An expectation value from energy bounds for a linear rotor in an axial field

(a) A linear rotor has H = L² + V with V = cos θ + cos²θ, in units of its rotational constant. E₀ is its lowest energy. Enclose ⟨cos θ⟩₀, the average in the eigenstate of energy E₀.
(b) As in (a), with V = 4 cos θ + cos²θ.

Bounds are rounded outwards (lower ones down, upper ones up). Gaps and percentages come from the rounded numbers as printed.

(a) The ground state has no node, so work among functions of θ alone. Here ∇²ψ = ψ″ + ψ′ cot θ, with weight sin θ. With c = cos θ ∈ [−1, 1], V = c² + c.

If H + λO ≥ e, then E₀ + λ⟨O⟩₀ ≥ e. With an upper bound on E₀, each sign of λ bounds ⟨O⟩₀ from one side. Here O = c. Take ψ = 1 − 2c/5 − c²/10, so that ψ′ = (c/5 + 2/5) sin θ. Averaging over the normalized measure, ⟨cⁿ⁺²⟩/⟨cⁿ⟩ = (n + 1)/(n + 3) and odd moments vanish, so ⟨c²⟩ = 1/3, ⟨c⁴⟩ = 1/5 and ⟨c⁶⟩ = 1/7. Then
  norm = ⟨c⁴/100 + 2c³/25 − c²/25 − 4c/5 + 1⟩ = 1/500 − 1/75 + 1 = 1483/1500
  kinetic = ⟨−c⁴/25 − 4c³/25 − 3c²/25 + 4c/25 + 4/25⟩ = −1/125 − 1/25 + 4/25 = 14/125
  potential = ⟨c⁶/100 + 9c⁵/100 + c⁴/25 − 21c³/25 + c²/5 + c⟩ = 1/700 + 1/125 + 1/15 = 799/10500
and E₀ ≤ (14/125 + 799/10500)/(1483/1500) = 1975/10381 < 0.1903. That decimal is used below.

For real W(θ), integrating ‖ψ′ + Wψ‖² by parts gives H = A†A + U, with A = d/dθ + W and U = V + div W − W², where div W = W′ + W cot θ. As A†A ≥ 0, H ≥ inf U, and a number lies under U if the difference can be written with no negative term.

With λ = 1/3, V becomes c² + 4c/3. For W = (−3c/10 − 1/2) sin θ,
  div W = −9c²/10 − c + 3/10 and W² = −9c⁴/100 − 3c³/10 − 4c²/25 + 3c/10 + 1/4
  U = 9c⁴/100 + 3c³/10 + 13c²/50 + c/30 + 1/20
  U − 97/2000 = (c + 1/12)²[(c + 1)(9c/100 + 39/200) + 1/800] + (1/64)(c − 13/300)² + 69/640000 ≥ 0
so H + (1/3)O ≥ 97/2000 > 0.048. Hence ⟨O⟩₀ ≥ (97/2000 − 0.1903)/(1/3) = −2127/5000 > −0.426.

With λ = −1/3, V becomes c² + 2c/3. For W = (−3c/10 − 51/200) sin θ,
  div W = −9c²/10 − 51c/100 + 3/10 and W² = −9c⁴/100 − 153c³/1000 + 999c²/40000 + 153c/1000 + 2601/40000
  U = 9c⁴/100 + 153c³/1000 + 3001c²/40000 + 11c/3000 + 9399/40000
  U − 7/30 = (9/100)c²(c + 17/20)² + (1/100)(c + 11/60)² + 47/36000 ≥ 0
so H − (1/3)O ≥ 7/30 > 0.233. Hence ⟨O⟩₀ ≤ (7/30 − 0.1903)/(−1/3) = −1291/10000 < −0.129.

So −0.426 ≤ ⟨cos θ⟩₀ ≤ −0.129, a gap of 57% of the observable's standard deviation (0.518). Numerically (uncertified) ⟨cos θ⟩₀ ≈ −0.2497. On the same scale the lower bound misses it by 34%, and the upper by 23%.

(b) With c = cos θ ∈ [−1, 1], V = c² + 4c.

Take ψ = 1 − 17c/12 + 7c²/12, so that ψ′ = (17/12 − 7c/6) sin θ. Averaging over the normalized measure, ⟨cⁿ⁺²⟩/⟨cⁿ⟩ = (n + 1)/(n + 3) and odd moments vanish, so ⟨c²⟩ = 1/3, ⟨c⁴⟩ = 1/5 and ⟨c⁶⟩ = 1/7. Then
  norm = ⟨49c⁴/144 − 119c³/72 + 457c²/144 − 17c/6 + 1⟩ = 49/720 + 457/432 + 1 = 287/135
  kinetic = ⟨−49c⁴/36 + 119c³/36 − 31c²/48 − 119c/36 + 289/144⟩ = −49/180 − 31/144 + 289/144 = 547/360
  potential = ⟨49c⁶/144 − 7c⁵/24 − 55c⁴/16 + 355c³/36 − 31c²/3 + 4c⟩ = 7/144 − 11/16 − 31/9 = −49/12
and E₀ ≤ (547/360 − 49/12)/(287/135) = −2769/2296 < −1.2060. That decimal is used below.

With λ = 1, V becomes c² + 5c. For W = (−3c/8 − 23/16) sin θ,
  div W = −9c²/8 − 23c/8 + 3/8 and W² = −9c⁴/64 − 69c³/64 − 493c²/256 + 69c/64 + 529/256
  U = 9c⁴/64 + 69c³/64 + 461c²/256 + 67c/64 − 433/256
  U + 969/512 = (c + 1/2)²(c + 1)(9c/64 + 51/64) + (1/32)(c + 1/4)² ≥ 0
so H + O ≥ −969/512 > −1.893. Hence ⟨O⟩₀ ≥ (−969/512 + 1.206) > −0.687.

With λ = −1, V becomes c² + 3c. For W = (−7c/20 − 1) sin θ,
  div W = −21c²/20 − 2c + 7/20 and W² = −49c⁴/400 − 7c³/10 − 351c²/400 + 7c/10 + 1
  U = 49c⁴/400 + 7c³/10 + 331c²/400 + 3c/10 − 13/20
  U + 7/10 = (c + 1)[(5/16)(c + 2/5)² + c²(49c/400 + 53/200)] ≥ 0
so H − O ≥ −7/10 = −0.7. Hence ⟨O⟩₀ ≤ (−7/10 + 1.206)/(−1) = −253/500 = −0.506.

So −0.687 ≤ ⟨cos θ⟩₀ ≤ −0.506, a gap of 52% of the observable's standard deviation (0.345). Numerically (uncertified) ⟨cos θ⟩₀ ≈ −0.6014. On the same scale the lower bound misses it by 25%, and the upper by 28%.